Weighted clusters for the spin-1 bilinear-biquadratic model on the hyperkagome lattice, b = −0.5

Spins 1 sit on the infinite hyperkagome lattice (corner-sharing triangles in three dimensions). Its 3D cell has six sites (A1 to A6), and A4(0,1,0) is A4 shifted by (0,1,0) cells. Each cell's twelve bonds are equivalent, with J = 1: A1–A2, A1–A3, A1–A4, A1–A5, A2–A4(0,1,0), A2–A5, A2–A6(1,1,0), A3–A4, A3–A5(0,0,1), A3–A6, A4–A6(1,0,0), A5–A6(0,0,−1).
H = Σ J [Sᵢ·Sⱼ + b (Sᵢ·Sⱼ)²] counts each bond once, with b = −0.5 and ħ = 1. Bound the ground-state energy per site, e.

Bounds are rounded outwards (lower ones down, upper ones up), and a tiny safety margin can shift even round values. Unless stated otherwise, gaps and percentages come from the printed numbers.

Let c be the mean of ⟨S·S⟩ over the bonds and q that of ⟨(S·S)²⟩ over the bonds. Then e = 2c − q. One bond has S·S = −2, −1, 1 at total spin 0, 1, 2, with levels −4, −1.5, 0.5. Term by term, e ≥ −2 × 4 = −8.0000.

Any state bounds e from above. These repeat a unit along the given cell vectors, perhaps with commuting or disjoint gates on top, so that interval arithmetic can evaluate them on the infinite lattice.
optimized unit | repeated by | e ≤
six unentangled spins | (1,0,0) (0,1,0) (0,0,1) | −2.6 + 10⁻⁶
two 9-site clusters | (1,1,−1) (1,0,1) (0,1,1) | −3.0496
two 9-site clusters joined by four 3-site gates | (1,1,−1) (1,0,1) (0,1,1) | −3.3318

For Anderson's cluster bound, spread one cell's total couplings, 12 for c and −6 for q, over the matching terms in a cluster, to make an operator W. Averaged over its symmetry copies, ⟨W⟩ = 6e in the ground state, so e ≥ λ/6 for its lowest eigenvalue λ. The weights can be tuned, and other terms added with weights that cancel over equivalent places, since neither changes that average. These are six of 34 clusters tried with tuned weights, each the best trade-off of bound and simplicity in its size range, except V, picked as a weaker contrast:
I, a triangle: A1, A2, A5
II, A1 with its four neighbours: A1, A2, A3, A4, A5
III, a triangle with four of its six neighbours: A1, A2, A5, A3, A3(0,0,−1), A4, A6(0,0,−1)
IV, A1 with its four neighbours and three further sites: A1, A2, A5, A3, A4, A6(0,0,−1), A3(0,0,−1), A6
V, a bond with two of its five neighbours and four further sites: A1, A2, A3, A6(1,1,0), A6, A3(1,1,0), A4(−1,0,0), A4(1,1,0)
VI, A1 with its four neighbours and four further sites: A1, A2, A5, A3, A4, A6(0,0,−1), A3(0,0,−1), A6, A5(0,0,1)

The table has certified lower bounds on e, with the number of free weights in brackets. The gap is from a row's best bound to the best trial state's energy, relative to 1.9985, that state's depth below the infinite-temperature energy −4/3.
cluster | sites | bonds | equal weights | tuned weights | added pair terms | added four-site terms | gap | seconds
I | 3 | 3 | −4.0001 | none free | none free | not run | 33% | <0.1
II | 5 | 6 | −3.8946 | −3.6353 (2) | none free | none free | 15% | 0.2
III | 7 | 9 | −3.8404 | −3.5720 (8) | −3.5643 (12) | −3.5634 (21) | 12% | 0.6
IV | 8 | 10 | −4.0856 | −3.5717 (18) | −3.5607 (40) | −3.5564 (139) | 11% | 45
V | 8 | 7 | −5.6379 | −5.4250 (6) | −5.4250 (10) | −5.4250 (16) | 105% | 0.8
VI | 9 | 12 | −3.8072 | −3.5408 (10) | −3.5274 (22) | not run | 9.8% | 4
On VI, tuned weights close 56% of the gap from −3.8072 and added pair terms 2.8%. The 7 sites of III beat the 8 of V by 1.8616.

Number the sites of VI from 1 to 9. Each row's terms share its weight evenly.
for | terms | equal weight | mean in a ground state of that W | tuned weight
c | 1–2, 1–5 | 2 | −0.646 | 3.28
c | 1–3, 1–4 | 2 | −0.211 | 1.73
c | 2–3, 4–5 | 2 | −1.089 | 3.62
c | 3–6, 4–8 | 2 | −0.200 | 0.89
c | 3–7, 4–9 | 2 | −0.200 | 0.89
c | 6–7, 8–9 | 2 | −1.594 | 1.59
q | 1–2, 1–5 | −1 | 2.481 | −0.69
q | 1–3, 1–4 | −1 | 1.996 | −3.52
q | 2–3, 4–5 | −1 | 3.026 | 0.11
q | 3–6, 4–8 | −1 | 1.935 | −1.25
q | 3–7, 4–9 | −1 | 1.935 | −1.25
q | 6–7, 8–9 | −1 | 3.594 | 0.6
Equal weights let c be −1.594 on 6–7 but −0.200 on the equivalent 3–6. Tuning gives these two terms the weights 0.80 and 0.45, and both means become −0.605 in a mixture of the tuned W's lowest states. For total Sᶻ = 0, 1, 2, 3, 4, W's lowest levels are −21.2476, −21.2476, −21.2166, −21.1143, −20.5195, and no other sector goes below the least of them. With these rounded weights, interval Cholesky factorization proves W ≥ −21.2476, so e ≥ −3.5413. The table's −3.5408 comes from a separate certificate, with the weights tuned to seven decimals.

That optimum still tells apart operators that the lattice makes equivalent. Added terms equalize the sets (a), (b) and (c) in turn, each the best of up to four tried, using seven of the twelve further free weights.
set | added terms | mean just before its turn | weight
(a) | (S·S)² on 2–9, 5–7 | 1.958 | 0.14
(a) | (S·S)² on 3–8, 4–6 | 1.604 | −0.14
(b) | S·S on 1–7, 1–9 | −0.026 | −0.36
(b) | S·S on 2–5 | 0.016 | 0.32
(b) | S·S on 2–6, 5–8 | 0.057 | 0.34
(b) | S·S on 3–4 | 0.018 | −0.3
(c) | (S·S)² on 1–7, 1–9 | 1.622 | −0.27
(c) | (S·S)² on 2–5 | 1.731 | 0.35
(c) | (S·S)² on 2–6, 5–8 | 1.689 | 0.27
(c) | (S·S)² on 3–4 | 1.614 | −0.35
The twelve earlier weights are now 2.9, 1.95, 3.41, 1.35, 0.96, 1.43, −1.07, −3.16, −0.08, −0.88, −1.22, 0.41. With this rounding, W ≥ −21.1947, so e ≥ −3.5325, a gain of 0.0088. With unrounded weights, the three steps bring 29%, 13% and 58% of the gain. The table's −3.5274 comes from a separate certificate, with all 22 free weights tuned to seven decimals.

The best lower bound is the table's entry for VI with added pair terms, whose certificate isn't printed. So −3.5274 ≤ e ≤ −3.3318, which is 0.7318 to 0.9274 below the unentangled state's −2.6. Diagonalizing 12 sites with periods (1,1,0) (1,0,1) (0,1,1) gives an uncertified −3.4791.
uncertified mean | optimum of cluster VI | best trial state | difference × coefficient in e
c | −0.6057 | −0.5372 | 0.1370
q | 2.3160 | 2.2576 | 0.0584
The last column adds up to 0.1954, which differs from cluster VI's gap of 0.1956 owing to rounding.

Retuning cluster IV, without added terms, at other values of b gives these bounds, beside its uncertified means:
b | e ≥ | c | q
−1.1 | −6.4260 | −0.58 | 2.39
−0.9 | −5.4696 | −0.59 | 2.39
−0.7 | −4.5174 | −0.60 | 2.37
−0.3 | −2.6413 | −0.64 | 2.28
−0.1 | −1.8299 | −0.76 | 1.58
0.3 | −0.6797 | −0.74 | 1.33
Used as a trial state at another b, the original ground state has energy e + (2q)(b + 0.5), which can't be below that row's bound. Since e ≤ −3.3318, b = −0.1 gives q ≥ (−1.8299 + 3.3318)/0.8 ≥ 1.877 and b = −1.1 gives q ≤ (−6.4260 + 3.3318)/(−1.2) ≤ 2.579.